Three qubits on a triangle with Heisenberg exchange, and one mode with transverse coupling

With Pauli matrices X, Y, Z and an untruncated oscillator a, in units of a's quantum,
H = 1.5(Z₁ + Z₂ + Z₃) − 0.5(X₁X₂ + Y₁Y₂ + Z₁Z₂ + X₁X₃ + Y₁Y₃ + Z₁Z₃ + X₂X₃ + Y₂Y₃ + Z₂Z₃) + a†a + 0.5(X₁ + X₂ + X₃)(a + a†).
Bound the ground energy E from below, by sums of squares and by constraints on the ground state's moments.

Bounds are rounded outwards (lower ones down, upper ones up). Gaps and percentages come from the printed numbers, unless stated otherwise.

H is real and commutes with Z₁Z₂Z₃(−1)^(a†a) and permutations of the qubits. A Ritz state with up to 12 quanta gives E ≤ −6.26651048, which is S ≈ 0.267 below the uncoupled level at −6.000. Dropping the square A†A with A = 0.5(X₁ + X₂ + X₃) + a leaves −0.75 + 1.5(Z₁ + Z₂ + Z₃) − X₁X₂ − X₁X₃ − X₂X₃ − 0.5(Y₁Y₂ + Z₁Z₂ + Y₁Y₃ + Z₁Z₃ + Y₂Y₃ + Z₂Z₃), so E ≥ −6.8958, a gap of 2.4 S.

Any other squares A†A may be dropped too, if what remains acts on the qubits alone. Letting A combine a, a† and qubit operators of the same symmetry gives −6.2813, closing 98% of that gap. Further terms in A, the best pair first, with the runners-up in brackets:
(X₁X₂a + X₁X₃a + X₂X₃a) and (X₁X₂a† + X₁X₃a† + X₂X₃a†): −6.26688, 99.9% closed (in their place, the pair with (Z₁Z₂a + Z₁Z₃a + Z₂Z₃a) would reach about −6.26949 and that with Z₁Z₂Z₃a −6.27085).

Pruned and rounded, such a certificate is H = R + Σ Qᵢⱼvᵢ†vⱼ, with Q positive semidefinite and given by its lower triangle:
v = (X₁ + X₂ + X₃, i(Y₁ + Y₂ + Y₃), X₁X₂X₃, iY₁Y₂Y₃, a, a†),
Q = [0.285; −0.242, 0.227; 0.008, −0.013, 0.003; 0.007, −0.006, 0, 0.001; 0.33, −0.188, −0.018, 0.005, 0.805; 0.17, −0.188, 0.018, 0.005, 0, 0.195].
Expanding reproduces H's terms with oscillators, here up to adjoints and relabelling:
X₁a: 0.33 + 0.17 = 0.5
a†a: 0.805 + 0.195 = 1
iY₁a: 0.188 − 0.188 = 0
X₁X₂X₃a: −0.018 + 0.018 = 0
iY₁Y₂Y₃a: −0.005 + 0.005 = 0
What remains is R = −1.735 + 1.016(Z₁ + Z₂ + Z₃) − 1.086(X₁X₂ + X₁X₃ + X₂X₃) − 0.942(Y₁Y₂ + Y₁Y₃ + Y₂Y₃) − 0.5(Z₁Z₂ + Z₁Z₃ + Z₂Z₃) − 0.026(X₁X₂Z₃ + X₁Z₂X₃ + Z₁X₂X₃) + 0.014(Y₁Y₂Z₃ + Y₁Z₂Y₃ + Z₁Y₂Y₃), whose lowest eigenvalue gives E ≥ −6.3. This short version closes 95% of the first gap.

Allowing every A that is linear in the oscillator is the same as minimizing ⟨H⟩ over moments of degree 2 with all ⟨A†A⟩ ≥ 0, and gives −6.2665166. An eigenstate also has ⟨[H, O]⟩ = 0, which that optimum violates. For example, with shares from unrounded bounds:
[H, X₁X₂a²] = −X₁a − X₂a − X₁X₂X₃a − 2X₁X₂a² + 3i(X₁Y₂a² + Y₁X₂a²) − i(X₁Y₂Z₃a² − X₁Z₂Y₃a² + Y₁X₂Z₃a² − Z₁X₂Y₃a²) has the mean −3.3e-4. Imposed alone, it closes under 1% of what is left.
A ground state has ⟨O†[H, O]⟩ ≥ 0 as well, since O cannot lower its energy. One case limits the fourth moment:
O = a²: ⟨X₁a†²a + X₂a†²a + X₃a†²a + 2a†²a²⟩ ≤ 0.

In the table O runs over the products whose commutator fits the degree, and ⟨Oᵢ†[H, Oⱼ]⟩ is a positive matrix. A row keeps the bound from a subset of its constraints if that came out higher.
constraints | moments | lower bound | gap/S | time
degree 2: squares | 35 | −6.2665166 | 2.3e-5 | 10 ms
and [H, O] | 35 | −6.2665120 | 5.7e-6 | 10 ms
and O†[H, O] | 35 | −6.2665120* | 5.7e-6 | 90 ms
degree 4: squares alone | 83 | −6.2665166 | 2.3e-5 | 30 ms
and O†[H, O] for O = a² | 83 | −6.2665148 | 1.6e-5 | 40 ms
and [H, O] | 83 | −6.26651127 | 3.0e-6 | 50 ms
and O†[H, O] | 83 | −6.26651127* | 3.0e-6 | 1 s
*Proved, but the solver was too inaccurate to tell whether these constraints give more.
Squares of degree 4 alone gain nothing, as their quartic terms cannot cancel. The solver's residuals are bounded with the ground state's ‖aᵏψ‖ ≤ 1.5ᵏ, which follows from taking those powers for O. Maximizing ⟨H⟩ under the last row's constraints gives E ≤ −6.26581 with no trial state.

With ⟨H⟩ held below the Ritz bound, the sixth row encloses these moments of the equal mixture of ground states:
moment | first row's optimum (uncertified) | proved
⟨Z₁⟩ | −0.928 | [−0.9285, −0.9284]
⟨X₁X₂⟩ | 0.141 | [0.1406, 0.1407]
⟨Y₁Y₂⟩ | −0.010 | [−0.0099, −0.0098]
⟨Z₁Z₂⟩ | 0.869 | [0.8691, 0.8692]
⟨X₁a⟩ | −0.271 | [−0.2715, −0.2713]
⟨a²⟩ | 0.407 | [0.4070, 0.4072]
⟨a†a⟩ | 0.226 | [0.2258, 0.2260]